Temple's bound with a proved gap for a 12-site piece of the triangular lattice in the Hubbard model

The sites, with one orbital each, lie on a triangular grid:

   1   2       3
 4   5   6   7   8
       9  10
        11
      12

The 19 nearest-neighbour bonds are 1–2, 4–5–6–7–8, 9–10–11–12, 1–4, 1–5, 2–5, 2–6, 3–7, 3–8, 5–9, 6–9, 6–10, 7–10 and 9–11. The Hamiltonian is H = −t Σ hᵢⱼ + U Σ nᵢ↑nᵢ↓, where hᵢⱼ = Σσ (c†ᵢσ cⱼσ + h.c.) hops along a bond. Here t = 1 and U = 4, so energies are in units of t.

With three electrons and total spin 1/2, this finite lattice model has 572 multiplets, with energies E₀ ≤ E₁ ≤ …. We bound E₀ from both sides, using only products of the Hamiltonian with vectors.

Bounds are rounded outwards: lower ones (including Temple's ρ) down, and upper ones (the mean energies) up. Differences and percentages come from the printed numbers.

Temple's inequality says that a state with mean energy m and variance σ² gives E₀ ≥ m − σ²/(ρ − m), provided that m < ρ ≤ E₁. It follows from ⟨(H − E₀)(H − ρ)⟩ ≥ 0. A Ritz value for E₁ is an upper bound, so it can't serve as ρ. But the repulsion is positive, so no level Eⱼ falls as U grows, and at U = 0 all are known. The one-electron levels are −3.7437, −2.3962, −1.8186, −0.8246, −0.1551, 0.2564, 0.5928, 1, 1.3962, 1.7488, 1.8516 and 2.0925. Listing their occupations from the lowest up, the free doublets begin:

level | occupations | energy
E₀ | 21 | −9.8836
E₁ | 201 | −9.3060
E₂ | 12 | −8.5361
E₃ | 2001 | −8.3120
E₄–E₅ | 111 | −7.9585

The free E₁ gives ρ = −9.306, but at U = 4 the best trial state has m = −9.2989678, which is above it. So start from E₂ ≥ −8.537 and raise U in steps, with the start and the steps planned from the numerical low spectrum up to the final U. Eⱼ ≥ x means that at most j levels lie below x, so finding i of them in a window under x leaves at most j − i below the window, there and at all larger U. Residuals verify each value to 10⁻⁴ (<0.01 s in all, without the planning).

U | known | eigenvalues found below that | conclusion
4 | E₂ ≥ −8.537 | −8.8123 | E₁ ≥ −8.813

So ρ = −8.813 is valid at U = 4. The trial states are Lanczos vectors grown from the free ground doublet, which has Σ⟨nᵢ↑nᵢ↓⟩ = 0.0132 + 0.0163 + 2×0.0009 + 2×0.0043 + 0.0551 + 0.0481 + 0.0177 + 0.0247 + 0.0302 + 0.00004 ≈ 0.2157, and so m ≈ −9.8836 + 4×0.2157. The tridiagonal matrix begins with −9.02, 1.88, −2.70, −1.49, −1.50 on its diagonal and 1.65, 2.47, 3.44, 3.75 beside it. Lehmann's bound is Temple's for the vector of the same Krylov space that makes it highest. Widths are shares of the 0.279 that m gains in all.

Lanczos steps | m ≥ E₀ | σ² | ρ − m | Temple | width | Lehmann | width
0 | −9.0203 | 2.71 | 0.2073 | −22.1 | 4688% | −22.1 | 4688%
1 | −9.263 | 0.130 | 0.450 | −9.56 | 106% | −9.54 | 99%
2 | −9.2848 | 0.0419 | 0.4718 | −9.374 | 32% | −9.351 | 24%
3 | −9.292 | 0.0171 | 0.479 | −9.328 | 13% | −9.315 | 8.2%
4 | −9.2951 | 0.00824 | 0.4821 | −9.313 | 6.4% | −9.3042 | 3.3%
6 | −9.29745 | 0.00305 | 0.48445 | −9.3038 | 2.3% | −9.2997 | 0.81%
8 | −9.29845 | 0.00112 | 0.48545 | −9.3008 | 0.84% | −9.29908 | 0.23%
10 | −9.298839 | 0.000485 | 0.485839 | −9.29984 | 0.36% | −9.29899 | 0.054%
12 | −9.298951 | 0.000072 | 0.485951 | −9.29910 | 0.053% | −9.298971 | 0.0072%
15 | −9.2989678 | 0.0000038 | 0.4859678 | −9.298976 | 0.0029% | −9.298969 | 0.00043%

Taking E₀ ≈ −9.2989678, after one step the upper bound is off by 0.036 and Temple's by 0.26. The inequality allows the admixed states to sit at ρ, 0.486 above E₀, while their typical excitation energy σ²/(m − E₀) is 0.130/0.036 ≈ 3.6. Temple's last bound is −9.298976, and Lehmann's best gives −9.298969 ≤ E₀ ≤ −9.2989678. This doublet is nondegenerate, with the next at least 0.4859678 higher.